Relaxation rate of a facilitated spin chain with a softened constraint

In equilibrium the sites of an infinite chain independently hold 0 or 1, with probabilities 1/5 and 4/5. Site i is redrawn at rate 1 if at least one of the sets {i + 1, i + 2}, {i − 1, i + 1, i + 3} and {i − 1, i + 2, i + 3} holds only 1's, and at rate 1/20 otherwise. Bound the generator's gap Δ.

All bounds are rounded outwards (lower ones down, upper ones up). The percentage width comes from the printed bounds, as does the percentage after “at least”, which is rounded down.

Minus the generator is H = Σhᵢ, where hᵢ = g(1 − average over site i), and the rate g depends on the context, which is written with a dot for that site. Comparison with independent sites gives Δ ≥ 1/20.

On 2 free sites (in parentheses) between fixed ones, the slowest blocks of H are
0(00,01,10,11)000 (and 4 more with this spectrum): [[8,−4,−4,0], [−1,5,0,−4], [−1,0,5,−4], [0,−1,−1,2]]/100, eigenvalues 0, 1/20 (×2), 1/10
0(00,01,10,11)011 (and 3 more with this spectrum): [[8,−4,−4,0], [−1,5,0,−4], [−1,0,81,−80], [0,−1,−20,21]]/100, characteristic polynomial x(20x − 1)(2000x² − 2200x + 181), eigenvalues 0, 1/20, 0.0896, 1.01
0(00,01,10,11)101 (and 2 more with this spectrum): [[8,−4,−4,0], [−1,81,0,−80], [−1,0,81,−80], [0,−20,−20,40]]/100, characteristic polynomial x(100x − 81)(100x² − 129x + 10), eigenvalues 0, 0.0828, 81/100, 1.21
0(00,01,10,11)110 (and 1 more with this spectrum): [[84,−80,−4,0], [−20,100,0,−80], [−1,0,81,−80], [0,−20,−20,40]]/100, characteristic polynomial x(x − 1)(100x² − 205x + 86), eigenvalues 0, (41 − √305)/40, 1, (41 + √305)/40

On 3 free sites, the slowest blocks of H are
0(000,001,010,011,100,101,110,111)000 (and 3 more with this spectrum): [[12,−4,−4,0,−4,0,0,0], [−1,9,0,−4,0,−4,0,0], [−1,0,9,−4,0,0,−4,0], [0,−1,−1,82,0,0,0,−80], [−1,0,0,0,9,−4,−4,0], [0,−1,0,0,−1,6,0,−4], [0,0,−1,0,−1,0,6,−4], [0,0,0,−20,0,−1,−1,22]]/100, characteristic polynomial x(20x − 1)²(10x − 1)²(50000x³ − 62500x² + 12300x − 617), eigenvalues 0, 1/20 (×2), 0.0824, 1/10 (×2), 0.147, …
0(000,001,010,011,100,101,110,111)010 (and 1 more with this spectrum): [[12,−4,−4,0,−4,0,0,0], [−1,9,0,−4,0,−4,0,0], [−1,0,9,−4,0,0,−4,0], [0,−1,−1,82,0,0,0,−80], [−1,0,0,0,9,−4,−4,0], [0,−1,0,0,−1,82,0,−80], [0,0,−1,0,−1,0,6,−4], [0,0,0,−20,0,−20,−1,41]]/100, eigenvalues 0, 1/20, 0.0774, 0.0895, 1/10, …

Upper bounds. A test function Σₓe^(ikx)uₓ gives Δ ≤ f/S, its Dirichlet form over its variance, per site. Below, [w] is 1 where the string w occurs and 0 elsewhere. For u = [000] at k = 0, f sums probability × rate × |change|² over one direction of each move that contributes: 00(1→0)00 4/3125 × 1/100 × 9; 00(1→0)01 16/3125 × 1/100 × 4; 00(1→0)10 16/3125 × 1/100 × 1; 00(1→0)11 64/3125 × 1/5 × 1; 10(1→0)00 16/3125 × 1/100 × 4; 10(1→0)01 64/3125 × 1/100 × 1; 1(1→0)00 16/625 × 1/100 × 1. S is the Fourier sum of the covariances at all distances, and both come from unrounded values. The best few distinct bounds from each length of string, with k the best multiple of π/2 or π/3 for each u:
u | mean | covariance at distance 0, 1, … | k | S | f | Δ ≤
[0] | 1/5 | 4/25 | 0 | 4/25 | 0.1364 | 0.853
[00] | 1/25 | 24/625, 4/625 | 0 | 32/625 | 0.03886 | 0.759
[10] | 4/25 | 84/625, −16/625 | π | 116/625 | 0.1662 | 0.896
[000] | 1/125 | 124/15625, 24/15625, 4/15625 | 0 | 36/3125 | 401/78125 | 401/900
[101] | 16/125 | 0.112, −256/15625, 64/15625 | π | 2384/15625 | 2072/15625 | 259/298
[0000] | 1/625 | 0.00160, 0.000317, 24/390625, 4/390625 | 0 | 928/390625 | 2192/1953125 | 137/290
[00000] | 1/3125 | 0.000320, 0.0000639, 0.0000127, 2.46×10⁻⁶, … | 0 | 0.0004788 | 0.0002437 | 0.509
[000000] | 1/15625 | 0.0000640, 0.0000128, 2.56×10⁻⁶, 5.08×10⁻⁷, … | 0 | 23424/244140625 | 0.0000525697024 | 263/480
Optimizing u on 2, 3, 7, 9 sites (2, 4, 64, 256 parameters, 0.6 s) gives Δ ≤ 0.713, 0.418, 0.332, 0.328 at k = 0.

Lower bounds. Let εₘ be the least nonzero level of m consecutive terms with the worst fixed boundary. Terms more than 3 apart commute, so their products are ≥ 0, and ‖h‖ ≤ 1. Squaring the block and adding its translates, as Knabe did, then gives Δ ≥ (mεₘ − 3²)/(m − 3), which no length below makes positive. More flexibly, a semidefinite program makes Σᵢⱼhᵢhⱼ/(m − |i − j|) − γΣhᵢ/m + Y⊗1 − 1⊗Y ≥ 0 on the block, where Y acts on the excited states of m − 1 terms, within each class of strings that they connect. Over all translates Y cancels and only distant products are missing, so H² ≥ γH and Δ ≥ γ.
m | largest matrix | εₘ ≥ | that boundary | unknowns in Y | γ | seconds
4 | 16 | 1/20 | 0…000 | 448 | 0.153 | 0.2
5 | 32 | 1/20 | 0…000 | 1920 | 0.182 | 2
6 | 64 | 1/20 | 0…000 | 7936 | 0.235 | 87
7 | 128 | 0.049999 | 0…000 | – | not run | 0.1
8 | 256 | 0.049999 | 0…000 | – | not run | 0.6

What mattered at m = 5. Each version of that inequality is limited by a worst block state (uncertified), whose products at distance 0, 1, … add up to about the best γ, in units of its energy. With Y = 0 it has ≈0, ≈0, ≈0, 33, 67% of its energy on successive terms (averaged over degenerate states), whereas Y forces equal shares.
version | % of its energy in the leading contexts | products by distance | γ
Y = 0 | 1·100: 35, 1·000: 19, 1·001: 13, 1·010: 13, the rest: 20 | 0.0500, ≈0, ≈0, ≈0, ≈0 | 0.0499
no products beyond distance 3 | 0·100: 17, 1·000: 13, 0·010: 13, 0·101: 11, the rest: 46 | 0.082, 0.014, 0.025, 0.035 | 0.155
full | 1·010: 19, 0·100: 17, 1·100: 16, 0·101: 15, the rest: 33 | 0.083, 0.011, 0.025, 0.042, 0.022 | 0.182

So 0.235 ≤ Δ ≤ 0.328, a width of 28% of the upper bound. The level ε₈ ≤ 0.050001, with ≈0, ≈0, ≈0, ≈0, ≈0, ≈0, 33, 67% of its energy on successive terms (averaged over its degenerate states), lies at least 78% below Δ: the ends put it inside the bulk gap.